Casimir bounds for Fe₁₀ as a ring of 5 with a dangling site on each vertex

All 10 sites are Fe³⁺ (s = 5/2). H = Σ J Sᵢ·Sⱼ over 10 bonds (model values, cm⁻¹):
J = 50 on 1–2, 1–5, 2–3, 3–4, 4–5
J = 20 on 1–6, 2–7, 3–8, 4–9, 5–10
Bound E₀, the lowest of its 6.0×10⁷ energies, by splitting H into solvable pieces.

Bounds are rounded outwards (lower ones down, upper ones up). Gaps, the slack and its shares come from the printed numbers.

If H is a sum of pieces, E₀ is at least the sum of their lowest eigenvalues. S(A) sums the spins on the sites A, so S(A)² = Σ s(s+1) + 2Σ Sᵢ·Sⱼ. Two such spins of sizes a and b, coupled to c (written a ⊗ b → c), have S(A)·S(B) = [c(c+1) − a(a+1) − b(b+1)]/2. Images are under the 10 symmetries generated by (2 5)(3 4)(7 10)(8 9) and (1 2 3 4 5)(6 7 8 9 10).

Minimizing each bond, E₀ ≥ −5×50×(5/2)×(5/2 + 1) − 5×20×(5/2)×(5/2 + 1) = −3062.5. That would need S₁·S(2,5,6) = −3×8.75 = −26.25, below its minimum −21.25.

A star is a site with some of its neighbours. A linear program shares the couplings among stars:
  20 S₁·S(2,5,6) ≥ −20×(5/2)×(15/2 + 1) = −425; likewise S₂·S(1,3,7), S₃·S(2,4,8), S₄·S(3,5,9) and S₅·S(1,4,10)
  5 S₁·S(2,5) ≥ −5×(5/2)×(5 + 1) = −75; likewise S₂·S(1,3), S₃·S(2,4), S₄·S(3,5) and S₅·S(1,4)
Pairs in several pieces get their full J: 2×20 + 2×5 = 50 on 1–2 (and pairs equivalent by symmetry). So E₀ ≥ −5×425 − 5×75 = −2500.

S(A)², S(B)² and S(A)·S(B) commute, so mixed pieces are solvable too, bonded or not:
  1.15 S(1…5)² ≥ 1.15×(1/2)×(3/2) = 0.8625
  20 S₁·S(2,5,6) + 3.35 S(2,5,6)² is least at 5/2 ⊗ 13/2 → 4: 20×(−18.75) + 3.35×48.75 = −211.6875 [5 images]
  −6.2 S₁·S(3,4) + 3.85 S(3,4)² is least at 5/2 ⊗ 2 → 9/2: −6.2×5 + 3.85×6 = −7.9 [5 images]
  −6.7 S₆·S(2,5) + 1.7 S(2,5)² is least at 5/2 ⊗ 4 → 13/2: −6.7×10 + 1.7×20 = −33 [5 images]
Pairs in several pieces get their full J: 2×20 + 7.7 + 2.3 = 50 on 1–2; 6.7 + 3.4 + 2.3 − 2×6.2 = 0 on 1–3; 6.7 − 6.7 = 0 on 1–7 (and pairs equivalent by symmetry). Subtract the squares' s(s+1) terms, 111.5×8.75 = 975.625. So E₀ ≥ 0.8625 − 5×211.6875 − 5×7.9 − 5×33 − 975.625 = −2237.7.

Any state's mean energy bounds E₀ from above. A collinear state with 2, 4, 5, 6, 8 down frustrates 4–5 and gives −4×312.5 − 5×125 + 312.5 = −1562.5. In a coupled state Sᵢ acts as gᵢS(A) (projection theorem), with g = 1 at first. Joining A to B adds the energy K times the product S(A)·S(B), where K = Σ J gᵢgⱼ over the bonds between them:
  Align S(3,7) to 5: g = 1/2.
  Align S(4,10) to 5: g = 1/2.
  Align S(5,6) to 5: g = 1/2.
  S₁ with S(5,6), 5/2 ⊗ 5 → 5/2: product (8.75 − 8.75 − 30)/2 = −15, K = 50×(1/2) + 20×(1/2) = 35, energy −525; g scales by (8.75 − 15)/8.75 = −5/7 and 12/7.
  S(1,5,6) with S(4,10), 5/2 ⊗ 5 → 5/2: product (8.75 − 8.75 − 30)/2 = −15, K = 50×(1/2)×(6/7) + 20×(1/2)×(6/7) = 30, energy −450; g scales by (8.75 − 15)/8.75 = −5/7 and 12/7.
  S(1,4,5,6,10) with S₈, 5/2 ⊗ 5/2 → 5: product (30 − 8.75 − 8.75)/2 = 6.25, K = 0, energy 0; g scales by 1/2 and 1/2.
  S(1,4,5,6,8,10) with S₉, 5 ⊗ 5/2 → 5/2: product (8.75 − 30 − 8.75)/2 = −15, K = 20×(3/7) = 60/7, energy −900/7; g scales by (30 − 15)/8.75 = 12/7 and −5/7.
  S(1,4,5,6,8,9,10) with S₂, 5/2 ⊗ 5/2 → 5: product (30 − 8.75 − 8.75)/2 = 6.25, K = 50×(150/343) = 7500/343, energy 46875/343; g scales by 1/2 and 1/2.
  S(1,2,4,5,6,8,9,10) with S(3,7), 5 ⊗ 5 → 0: product (0 − 30 − 30)/2 = −30, K = 50×(1/2)×(1/2) + 20×(1/2)×(1/2) + 50×(18/49)×(1/2) + 20×(3/7)×(1/2) = 3035/98, energy −45525/49.
So E₀ ≤ −525 − 450 − 900/7 + 46875/343 − 45525/49 < −1895.9, with S = 0.

method | certified E₀ | relative gap to −2154.2
10 bonds | ≥ −3062.5 | 42%
+ 20 stars | ≥ −2500.0 | 16%
16 pieces as above | ≥ −2237.7 | 3.9%
best mixed pieces found (0.2 s) | ≥ −2237.2 | 3.9%
SDP, ⟨O†O⟩ ≥ 0 for O linear in the spins (7 moments, <0.1 s) | ≥ −2644.8 | 23%
SDP, O quadratic (128 moments, <0.1 s) | ≥ −2183.4 | 1.4%
collinear | ≤ −1562.5 | 27%
coupled | ≤ −1895.9 | 12%
matrix-product state (80 multiplets kept, S = 0, 1 s) | ≤ −2154.2 | 0

Uncertified ⟨Sᵢ·Sⱼ⟩, averaged over images, in the matrix-product state (coupled state in brackets): −5.82 (−4.84) on 1–2, −7.00 (−6.86) on 1–6. The last split's slack, −2154.2 + 2237.7 = 83.5, divides among its pieces by how far their means in that state (from unrounded correlations) exceed their minima:
piece | mean | minimum | share with images
−6.2 S₁·S(3,4) + 3.85 S(3,4)² | −0.8 | −7.9 | 43%
20 S₁·S(2,5,6) + 3.35 S(2,5,6)² | −205.86 | −211.6875 | 35%
−6.7 S₆·S(2,5) + 1.7 S(2,5)² | −30.1 | −33 | 17%
1.15 S(1…5)² | 5.1 | 0.8625 | 5%